The ground-state spin of Fe₈ as a sulfide-bridged trigonal prism with both ends capped

Sites 1, 8 are Fe²⁺ (s = 2); sites 2…7 are Fe³⁺ (s = 5/2). H = Σ J Sᵢ·Sⱼ over 15 bonds (model values, cm⁻¹):
J = 400 on 2–3, 2–4, 3–4, 5–6, 5–7, 6–7
J = 250 on 2–5, 3–6, 4–7
J = 150 on 1–2, 1–3, 1–4, 5–8, 6–8, 7–8
Without diagonalizing, which total spin from 0 to 19 has the least energy E(S)? M is the total Sᶻ.

Bounds, including those in the coupled state's steps, are rounded outwards (lower ones down, upper ones up) unless marked “about”. Differences and the percentage come from the printed bounds.

Lieb–Mattis fails on the loop 1–2–3–1, with its 3 antiferromagnetic bonds. A best collinear state turns 3, 4, 5, 8 down and frustrates 1–2, 3–4, 5–8, 6–7, for an energy −24187.5 + 2×6500 = −11187.5 and |M| = 0.

S(A) sums the spins on the sites A, and a ⊗ b → c gives the sizes of two spins and of their sum. In a coupled state Sᵢ acts as gᵢS(A) (projection theorem), with g = 1 at first. Joining A to B adds the energy K times the product S(A)·S(B), where K = Σ J gᵢgⱼ over the bonds between them:
  Align S(1,4) to 9/2: g = 4/9 for s = 2 and 5/9 for s = 5/2, inner bonds 150×5 = 750.
  Align S(2,7) to 5: g = 1/2.
  Align S(3,8) to 9/2: g = 4/9 for s = 2 and 5/9 for s = 5/2.
  S(3,8) with S₆, 9/2 ⊗ 5/2 → 2: product (6 − 24.75 − 8.75)/2 = −13.75, K = 250×(5/9) + 150×(4/9) = 1850/9, energy −50875/18; g scales by (24.75 − 13.75)/6 = 11/6 and −5/6.
  S(1,4) with S(3,6,8), 9/2 ⊗ 2 → 5/2: product (8.75 − 24.75 − 6)/2 = −11, K = 150×(4/9)×(55/54) + 400×(5/9)×(55/54) = 71500/243, energy < −3236.6; g scales by (24.75 − 11)/8.75 = 11/7 and −4/7.
  S(2,7) with S₅, 5 ⊗ 5/2 → 5/2: product (8.75 − 30 − 8.75)/2 = −15, K = 250×(1/2) + 400×(1/2) = 325, energy −4875; g scales by (30 − 15)/8.75 = 12/7 and −5/7.
  S(1,3,4,6,8) with S(2,5,7), 5/2 ⊗ 5/2 → 0: product (0 − 8.75 − 8.75)/2 = −8.75, K = 19300/49, energy −24125/7.
So min E ≤ 750 − 50875/18 − 3236.6 − 4875 − 24125/7 < −13634, with S = 0. A matrix-product state certifies E(0) ≤ −15045. Any sector with a lower bound above that is out.

Split H − 1150M into solvable pieces, whose minima add up to a lower bound. M′ is a piece's own M:
  250 S₂·S₅ − 250M′ is least at 5/2 ⊗ 5/2 → 0: 250×(−8.75) − 250×0 = −2187.5; likewise S₃·S₆ and S₄·S₇
  125 S(2,3,4)² − 375M′ is least at spin 1/2: 125×0.75 − 375×(1/2) = −93.75; likewise S(5,6,7)²
  75 S(1,2,3,4)² − 525M′ is least at spin 5/2: 75×8.75 − 525×(5/2) = −656.25; likewise S(5,6,7,8)²
Bonds in several pieces get their full J: 250 + 150 = 400 on 2–3 (and bonds equivalent by symmetry). The pieces' fields total 525 on 1, 8; 525 + 375 + 250 = 1150 on 2…7. The field missing on single spins costs at most 2×625×2 = 2500. Subtract the squares' s(s+1) terms, 11400. The sum is −3×2187.5 − 2×93.75 − 2×656.25 − 2500 − 11400 = −21962.5, so at M = S, E(S) ≥ −21962.5 + 1150S. That reaches −15045 at S ≈ 6.02, and excludes S ≥ 7.

A moment bound minimizes ⟨H⟩ requiring only ⟨O†O⟩ ≥ 0 for spin polynomials O of a given degree (at degree 3, scalars and vectors on connected sites), and that S² acts as S(S+1) in the moments used. Optimality adds two facts about a sector's lowest state: ⟨[H, Sᵢ·Sⱼ×Sₖ]⟩ = 0, and ⟨[O, [H, O]]⟩ ≥ 0 for O = Σ c Sᵢ·Sⱼ. Certified bounds on E(S) (costs are for S = 0), with a dash where one wasn't run:
S | multiplets | degree 1 (6 moments, <0.1 s) ≥ | degree 2 (59, <0.1 s) ≥ | + optimality (59, 0.1 s) ≥ | + degree 3 (305, 1 s) ≥ | trial ≤
0 | 2085 | −17401 | −15381 | −15258 | −15059 | −15045
1 | 6005 | −17386 | −15362 | −15243 | −15041 | −15017
2 | 9225 | −17357 | −15319 | −15201 | −14995 | –
3 | 11,425 | −17313 | −15244 | −15128 | −14920 | –
4 | 12,460 | −17194 | −15091 | −14980 | – | –
5 | 12,370 | −16803 | −14496 | – | – | –
6 | 11,355 | −16127 | −13605 | – | – | –
The spins not listed are already excluded.

Degree 1 removes none; degree 2 removes S = 5 and 6; optimality removes S = 4; degree 3 removes S = 1, 2 and 3. E(0) is enclosed to 14 cm⁻¹ (0.093% of 15045). So the ground state has S = 0, as the collinear state suggests. The lowest level of another spin lies between −15041 + 15045 = 4 and −15017 + 15059 = 42 cm⁻¹ higher. In H − hM, no higher spin crosses before h = 4 cm⁻¹, about 4.3 T at g = 2 (0.9337 cm⁻¹ per tesla).

Uncertified, symmetrized ⟨Sᵢ·Sⱼ⟩ at S = 0 in the last relaxation (trial state in brackets), for one bond of each symmetry class: −0.77 (−0.76) on 1–2, −3.73 (−3.73) on 2–3, −7.22 (−7.22) on 2–5.